Exactly solvable pieces for the spin-1/2 Heisenberg model on the J₁–J₂ kagome lattice, J = (1, 1/4)

Spins 1/2 sit on the infinite J₁–J₂ kagome lattice. Its 2D cell has three sites (A1 to A3), and A2(1,−1) is A2 shifted by (1,−1) cells. Each cell's twelve bonds form two symmetry classes:
class 1, J₁ = 1: A1–A2, A1–A2(1,−1), A1–A3, A1–A3(0,−1), A2–A3, A2–A3(−1,0) (first neighbours, making a connected net)
class 2, J₂ = 1/4: A1–A2(1,0), A1–A2(0,−1), A1–A3(−1,0), A1–A3(1,−1), A2–A3(0,−1), A2–A3(−1,1) (second neighbours, making separate nets)
H = Σ J Sᵢ·Sⱼ counts each bond once, with ħ = 1. Bound the ground-state energy per site, e.

Decimal bounds are rounded outwards (lower ones down, upper ones up). Gaps and percentages come from the printed numbers.

Let cₖ be the mean of ⟨S·S⟩ over class k. The classes have 2 and 2 bonds per site, so e = 2c₁ + (1/2)c₂. An operator inequality on a small piece, averaged over its symmetry copies, constrains c₁ and c₂ in any state. Minimizing e under such constraints gives a lower bound. A piece's sites are numbered as listed, and a sum of spins shares its letter with its quantum number.

Single bonds allow −3/4 ≤ c₁, c₂ ≤ 1/4, so e ≥ −15/8, with the optimum c = (−3/4, −3/4).

Stars.
(a) On the four-arm star {A1, A2, A3, A3(0,−1), A2(1,−1)}, K = S₂+S₃+S₄+S₅ and T = S₁+K give S₁·K = (1/2)T(T+1) − (1/2)K(K+1) − 3/8, with minimum −3/2 at (K, T) = (2, 3/2) (next −1 at (1, 1/2), then 0 at (0, 1/2)). Its four bonds of class 1 give 4c₁ ≥ −3/2, which the last optimum's −3 violates.
(b) On the eight-arm star {A1, A2, A3, A2(1,0), A2(0,−1), A3(−1,0), A3(0,−1), A2(1,−1), A3(1,−1)}, K = S₂+…+S₉ and T = S₁+K give S₁·K = (1/2)T(T+1) − (1/2)K(K+1) − 3/8, with minimum −5/2 at (K, T) = (4, 7/2) (next −2 at (3, 5/2), then −3/2 at (2, 3/2)). Its bonds 1–2, 1–3, 1–7, 1–8 (class 1) and 1–4, 1–5, 1–6, 1–9 (class 2) give 4c₁ + 4c₂ ≥ −5/2, which the last optimum's −6 violates.
By (a) and (b), e = (3/8)(4c₁) + (1/8)(4c₁ + 4c₂) ≥ −9/16 − 5/16 = −7/8, now at c = (−3/8, −1/4).

Simplices.
(c) On the triangle {A1, A3, A2(1,0)}, T = S₁+S₂+S₃ gives S₁·S₂ + S₁·S₃ + S₂·S₃ = (1/2)T(T+1) − 9/8, with minimum −3/4 at T = 1/2 (next 3/4 at 3/2). Its bonds 1–2, 2–3 (class 1) and 1–3 (class 2) give 2c₁ + c₂ ≥ −3/4, which the last optimum's −1 violates.
(d) The triangle {A1, A2, A3} has the levels of (c). Its three bonds of class 1 give 3c₁ ≥ −3/4, which the last optimum's −9/8 violates.
By (c) and (d), e = (1/2)(2c₁ + c₂) + (1/3)(3c₁) ≥ −3/8 − 1/4 = −5/8, now at c = (−1/4, −1/4).

Complete multipartite pieces gain nothing, as c = (−1/4, −1/4) still satisfies all 3 inequalities kept for these pieces, which aren't listed here.

Pieces with weighted inner bonds.
(e) On the 5-site piece {A1, A2, A3, A3(−1,0), A3(0,−1)}, K = S₁+S₂, L = S₃+S₄+S₅ and T = K+L give 2K·L + 5S₁·S₂ = T(T+1) − L(L+1) + (3/2)K(K+1) − 15/4, with minimum −15/4 at (K, L, T) = (0, 1/2, 1/2), (0, 3/2, 3/2) and (1, 3/2, 1/2) (next −3/4 at (1, 1/2, 1/2) and (1, 3/2, 3/2)). Its bonds 1–2, 1–3, 1–5, 2–3, 2–4 (class 1) and 1–4, 2–5 (class 2), counted with their weights, give 13c₁ + 4c₂ ≥ −15/4, which the last optimum's −17/4 violates.
By (d) and (e), e = (1/8)(3c₁) + (1/8)(13c₁ + 4c₂) ≥ −3/32 − 15/32 = −9/16, now at c = (−1/4, −1/8).

Trial states give upper bounds.
Point the spins in a plane, with A1 at 0°, A2 at 120°, A3 at 240° in every cell. Then c₁ = (1/4)cos 120° and c₂ = (1/4)cos 120°, so e ≤ −5/16 = −0.3125.
Or isolate the bonds {A1, A2}, {A3, A1(0,1)} and {A2(0,1), A3(0,1)}, repeated by (1,0) and (1,−2). Rotation-averaged ground states make all other bonds vanish. So e ≤ (−3 × 3/4)/6 = −3/8 = −0.375.

Each row keeps the pieces above it, except in the last column. Gaps run from the exact fractions above to the −3/8 of the product of pieces, relative to its magnitude.
pieces added | inequalities kept for these pieces (the strongest for each left side) | e ≥ | gap | e ≥ from these and single bonds
single bonds | 4 | −1.8750 | 400% | −1.8750
stars | 7 | −0.8750 | 133% | −0.8750
simplices | 3 | −0.6250 | 67% | −0.6250
complete multipartite pieces | 3 | −0.6250 | 67% | −0.7084
pieces with weighted inner bonds | 50 | −0.5625 | 50% | −0.5625
The last column also rests on:
  6c₁ + 2c₂ ≥ −2, from equal weights on the square pyramid {A1, A2, A2(1,−1), A3, A3(0,−1)}
  6c₁ ≥ −3/2, from weights 1 (1–2, 1–3, 1–4, 1–5, 2–3, 4–5) on the bow tie {A1, A2, A3, A3(0,−1), A2(1,−1)}
  for complete multipartite pieces, e = (1/6)(−c₂) + (1/3)(6c₁ + 2c₂) ≥ −1/24 − 2/3 = −17/24
  for pieces with weighted inner bonds, e = (1/16)(6c₁) + (1/8)(13c₁ + 4c₂) ≥ −3/32 − 15/32 = −9/16
Of the inequalities kept in all rows together, 56 aren't printed above, as no bound in the table needs them.

So −0.5625 ≤ e ≤ −0.3750. The product of pieces, with c = (−3/16, 0), leaves slack 3/16 in (d) and 21/16 in (e). Multiplied by 1/8 and 1/8, that is 12.5% and 87.5% of the gap of 3/16. With e ≤ −3/8, single bonds and the lettered inequalities force −0.250 ≤ c₁ ≤ −0.041; c₂ ≥ −0.584.

Varying J₂ alone also uses:
  3c₂ ≥ −3/4, from equal weights on the triangle {A1, A2(1,0), A3(1,−1)}
  12c₁ + 8c₂ ≥ −4, from weights 2 (1–2, 1–3, 1–4, 1–5, 1–6, 1–7, 1–8, 1–9) and 1 (2–3, 4–5, 6–7, 8–9) on the four-triangle windmill {A1, A2, A3(−1,0), A3, A2(1,0), A2(0,−1), A3(0,−1), A2(1,−1), A3(1,−1)}
  8c₁ + 12c₂ ≥ −4, from weights 2 (1–2, 1–3, 1–4, 1–5, 1–6, 1–7, 1–8, 1–9) and 1 (2–3, 4–5, 6–7, 8–9) on the four-triangle windmill {A1, A2, A3(0,−1), A3, A2(1,−1), A2(1,0), A3(1,−1), A2(0,−1), A3(−1,0)}
The bound is then a broken line:
J₂ | optimal c | e ≥
0 to 2/3 | (−1/4, −1/8) | −1/2 − (1/4)J₂
2/3 to 3/2 | (−1/5, −1/5) | −2/5 − (2/5)J₂
3/2 to 2 | (−1/8, −1/4) | −1/4 − (1/2)J₂